Effective mass along ∇z from the ground state's density, in a body-centred tetragonal lattice with space group I4₁22

In the infinite continuum, H = −∇² + (∇²√ρ)/√ρ has ground state √ρ, where

ρ = 1 − 0.25 C₁ − 0.5 C₂
C₁ = cos x cos z + cos x sin z + cos y cos z − cos y sin z
C₂ = sin x sin y

The coordinates are the phases of the reciprocal basis vectors, in which ∇² = ∂x² + ∂y² + 0.75∂z². For small k along ∇z the lowest band is φ|k|². Bound φ = m/m*, which is also a mean-field condensate's superfluid fraction at this density.

Bounds are rounded outwards (lower ones down, upper ones up). Percentages come from the printed numbers.

For periodic u, the state √ρ exp(iκ(z + u)) has energy κ²J, where J = ⟨ρ|∇(z + u)|²⟩ is a mean over the cell. The best u is exact to order κ², so φ = min J/0.75. Subdividing the cell proves 0.37 ≤ ρ ≤ 1.63, so φ ≥ 0.37. By Cauchy–Schwarz, any conserved current also gives a lower bound. A uniform one gives φ ≥ 1/⟨1/ρ⟩ ≥ 0.85, and straight streamlines (Leggett) the mean of each line's harmonic mean, φ ≥ 0.93. At fixed z, ρ averages to 1, so no u(z) improves on φ ≤ 1.

Any u has a residual r = ∇·ρ∇(z + u), and correcting it would lower J by exactly ⟨r (−∇·ρ∇)⁻¹ r⟩. Replacing ρ there by its extremes puts the minimum between J − R/0.37 and J − R/1.63, where R = ⟨r (−∇²)⁻¹ r⟩. These five waves are needed, with −∇²f = tf:

wave | t | mean square
f₁ = cos x cos z − cos x sin z − cos y cos z − cos y sin z | 1.75 | 1
f₂ = cos x cos y sin 2z | 5 | 1/8
f₃ = cos(2x + y) cos z + cos(2x − y) sin z − cos(x + 2y) cos z + cos(x − 2y) sin z | 5.75 | 1
f₄ = cos(2x + y) sin z + cos(2x − y) cos z + cos(x + 2y) sin z − cos(x − 2y) cos z | 5.75 | 1
f₅ = cos 2x cos 2z − cos 2y cos 2z | 7 | 1/2

∇z·∇C₁ = 0.75 f₁ and ∇z·∇C₂ = 0. So u = 0 has r = −0.1875 f₁ and R = 0.1875²×1/1.75 ≈ 0.02009, giving 0.927 ≤ φ ≤ 0.984, which gains nothing from below. Next vary u in f₁.

−∇·(C₁∇f₁) = −5 f₂ + (7/4) f₅
−∇·(C₂∇f₁) = −(11/16) f₃ + (11/16) f₄

With coefficient c₁, J = 0.75 + 0.375 c₁ + 1.75 c₁². Near its minimum, u = −0.11 f₁ has J ≈ 0.72993 and
r = 0.005 f₁ + 0.1375 f₂ + 0.0378125 f₃ − 0.0378125 f₄ − 0.048125 f₅.
Then R ≈ 0.00115 (its largest parts being 41% from f₂, 22% from f₄ and 22% from f₃), so 0.9690 ≤ φ ≤ 0.9723. The best u has the symmetry of ∇z·∇ρ, and all such waves up to a cutoff give:

symmetrized waves in u | J/0.75 ≤ | φ ≥ | φ ≤ | width/(1 − φ) | time
1 with t ≤ 1.75 | 0.9733 | 0.9693 | 0.9724 | 11% | 1 ms
4 with t ≤ 5.75 | 0.97193 | 0.97104 | 0.97173 | 2.4% | 0.9 ms
9 with t ≤ 11 | 0.97164 | 0.97144 | 0.97160 | 0.56% | 5 ms
21 with t ≤ 17.75 | 0.971566 | 0.971540 | 0.971560 | 0.070% | 1 ms
47 with t ≤ 29.75 | 0.9715548 | 0.9715525 | 0.9715543 | 0.0063% | 1 ms
104 with t ≤ 49.75 | 0.97155376 | 0.97155370 | 0.97155375 | 0.00018% | 7 ms

So 1.02927913 ≤ m*/m ≤ 1.02927919. Second order in ρ − 1 gives 1 − 0.02009/0.75, which is provably too high, by about 5.8% of 1 − φ. Along ∇x, φ lies in [0.9474, 0.9475], so that direction is heavier.

Changing the modulation gives:

ρ | second order | certified φ
1 − 0.125 C₁ − 0.25 C₂ | 0.9933 | [0.9932, 0.9933]
1 − 0.5 C₂ | 1 | 1
1 − 0.25 C₁ | 0.9732 | [0.9723, 0.9724]